A massless particle in a linear potential with an exponential centre in two dimensions: local-energy bounds for a nonlocal operator

In the continuum in two dimensions (ħ = c = 1), H = |p| + V(r), where |p| = √(−∇²) and V = r − 10e^(−3r). Bound the lowest level E for m = 0, |m| = 1 and |m| = 3. Gaps are relative to the kinetic energy.

Bounds are rounded outwards (lower ones down, upper ones up). Gaps come from the printed numbers.

Dividing out r^|m| turns each sector into the radial problem in D = 2 + 2|m| dimensions. The kernel of |p| is negative off the diagonal, so Barta's inequality survives: E ≥ inf L, with L = V + (|p|ψ)/ψ, for any positive ψ. Take ψ = z^h Q(z), with z = a²/(a² + r²), h = (D + 1)/2 and a polynomial Q. Since z^h is the Poisson kernel, |p| acts on it by a derivative in a, and further derivatives give |p|z^(h+j) = z^h Tⱼ(z)/a, with T₀ = 2hz − 1 and Tⱼ₊₁ = Tⱼ + [Tⱼ/2 − (1 − z)(hTⱼ + zTⱼ′)]/(h + j). For each number of terms, a is chosen anew and linear programs choose Q, which is rounded to integers, and interval arithmetic proves each infimum. The tables show L at a few radii, the Ritz upper bound from the same functions, and the gap between the two bounds.

For m = 0, D = 2, and the recursion starts with T₀ = −1 + 3z, T₁ = −1/3 − 2z + 5z², T₂ = −1/5 − 3z/5 − 3z² + 7z³ and T₃ = −1/7 − 12z/35 − 6z²/7 − 4z³ + 9z⁴.
- a = 0.25 and Q = 1 give L = V + (−4 + 12z) ≥ −3.4, tightest at r ≈ 0.50. This ψ has ⟨|p|⟩ = 4 and ⟨V⟩ ≈ −5.7947.
- a = 0.3 and Q = 3 + z give L = V + (−100 + 210z + 150z²)/(9Q) ≥ −2.89, tightest at r ≈ 0.52.
- a = 0.25 and Q = 11 − 11z + 6z² give L = V + (−512 + 3084z − 4380z² + 2520z³)/(15Q) ≥ −2.11, tightest at r ≈ 0.21 and 0.46.
- a = 0.2 and Q = 624 − 1521z + 2339z² − 2049z³ + 874z⁴ − 108z⁵ give L ≥ −1.975, tightest at r ≈ 0.10, 0.22 and 0.48.
- With four terms the search removed under 15% of the error, so no bound is listed.
terms | L(0.04) | L(0.12) | L(0.25) | L(0.5) | L(1.2) | lower | upper | gap | lower bound's time
1 | −1.13 | −1.10 | −2.47 | −3.33 | −2.57 | −3.4 | −1.794 | 51% | 9 ms
2 | −1.82 | −1.32 | −2.12 | −2.89 | −2.24 | −2.89 | −1.918 | 31% | 0.1 s
3 | −1.39 | −1.83 | −2.09 | −2.10 | −1.54 | −2.11 | −1.924 | 5.9% | 0.1 s
6 | −1.628 | −1.960 | −1.967 | −1.972 | −1.467 | −1.975 | −1.9246 | 1.6% | 0.3 s
With up to eight terms Ritz reaches −1.9250, which leaves a gap of 1.6% of the kinetic energy, itself about 3.14.

For |m| = 1, D = 4, and the recursion starts with T₀ = −1 + 5z, T₁ = −1/5 − 2z + 7z², T₂ = −3/35 − 3z/7 − 3z² + 9z³ and T₃ = −1/21 − 4z/21 − 2z²/3 − 4z³ + 11z⁴.
- a = 0.4 and Q = 1 give L = V + (−5 + 25z)/2 ≥ −0.4, tightest at r ≈ 1.2. This ψ has ⟨|p|⟩ = 5 and ⟨V⟩ ≈ −3.5572.
- a = 0.4 and Q = 6 − 11z + 7z² give L = V + (−22 + 245z − 490z² + 315z³)/(2Q) ≥ 0.65, tightest at r ≈ 1.5.
- a = 0.5 and Q = 7 − 4z − 8z² + 12z³ give L = V + (−426 + 3090z − 840z² − 8400z³ + 9240z⁴)/(35Q) ≥ 0.8, tightest at r ≈ 0.37 and 1.5.
- a = 0.5 and Q = 45 − 85z + 26z² + 250z³ − 405z⁴ + 197z⁵ give L ≥ 1.118, tightest at r ≈ 0.27, 0.56 and 1.5.
- With two terms the search removed under 15% of the error, so no bound is listed.
terms | L(0.1) | L(0.25) | L(0.5) | L(1.2) | L(2.5) | lower | upper | gap | lower bound's time
1 | 1.96 | 2.02 | 0.65 | −0.32 | 0.31 | −0.4 | 1.443 | 52% | 5 ms
3 | 2.75 | 0.77 | 1.46 | 0.72 | 1.08 | 0.65 | 1.231 | 17% | 0.2 s
4 | 2.47 | 1.40 | 1.04 | 0.88 | 1.20 | 0.8 | 1.218 | 12% | 0.2 s
6 | 2.199 | 1.138 | 1.130 | 1.161 | 1.488 | 1.118 | 1.2165 | 2.8% | 0.4 s
With up to eight terms Ritz reaches 1.2164, which leaves a gap of 2.8% of the kinetic energy, itself about 3.52.

For |m| = 3, D = 8, and the recursion starts with T₀ = −1 + 9z, T₁ = −1/9 − 2z + 11z², T₂ = −1/33 − 3z/11 − 3z² + 13z³ and T₃ = −5/429 − 12z/143 − 6z²/13 − 4z³ + 15z⁴.
- a = 0.8 and Q = 1 give L = V + (−5 + 45z)/4 ≥ 0, tightest at r = 0. This ψ has ⟨|p|⟩ = 5 and ⟨V⟩ ≈ −0.61260.
- a = 0.8 and Q = 1 + 6z give L = V + (−25 − 45z + 990z²)/(12Q) ≥ 0.9, tightest at r = 0.
- a = 0.8 and Q = 4 − 13z + 13z² give L = V + (−1460 + 28935z − 90090z² + 83655z³)/(396Q) ≥ 2.94, tightest at r ≈ 2.4.
- a = 1 and Q = 120 − 663z + 1472z² − 1395z³ + 334z⁴ + 160z⁵ give L ≥ 3.58, tightest at r ≈ 0, 1.2 and 2.5.
- With four terms the search removed under 15% of the error, so no bound is listed.
terms | L(0.3) | L(1) | L(2) | L(4) | L(10) | lower | upper | gap | lower bound's time
1 | 4.85 | 3.64 | 2.28 | 3.18 | 8.82 | 0 | 4.388 | 189% | 5 ms
2 | 5.51 | 3.20 | 1.41 | 2.29 | 7.97 | 0.9 | 4.100 | 138% | 0.1 s
3 | 6.97 | 3.52 | 3.04 | 3.66 | 9.18 | 2.94 | 3.907 | 42% | 0.3 s
6 | 6.65 | 3.71 | 3.67 | 4.15 | 9.50 | 3.58 | 3.716 | 5.9% | 0.6 s
With up to eight terms Ritz reaches 3.716, which leaves a gap of 5.9% of the kinetic energy, itself about 2.32.

The step from m = 0 to |m| = 1 is between 3.04 and 3.20.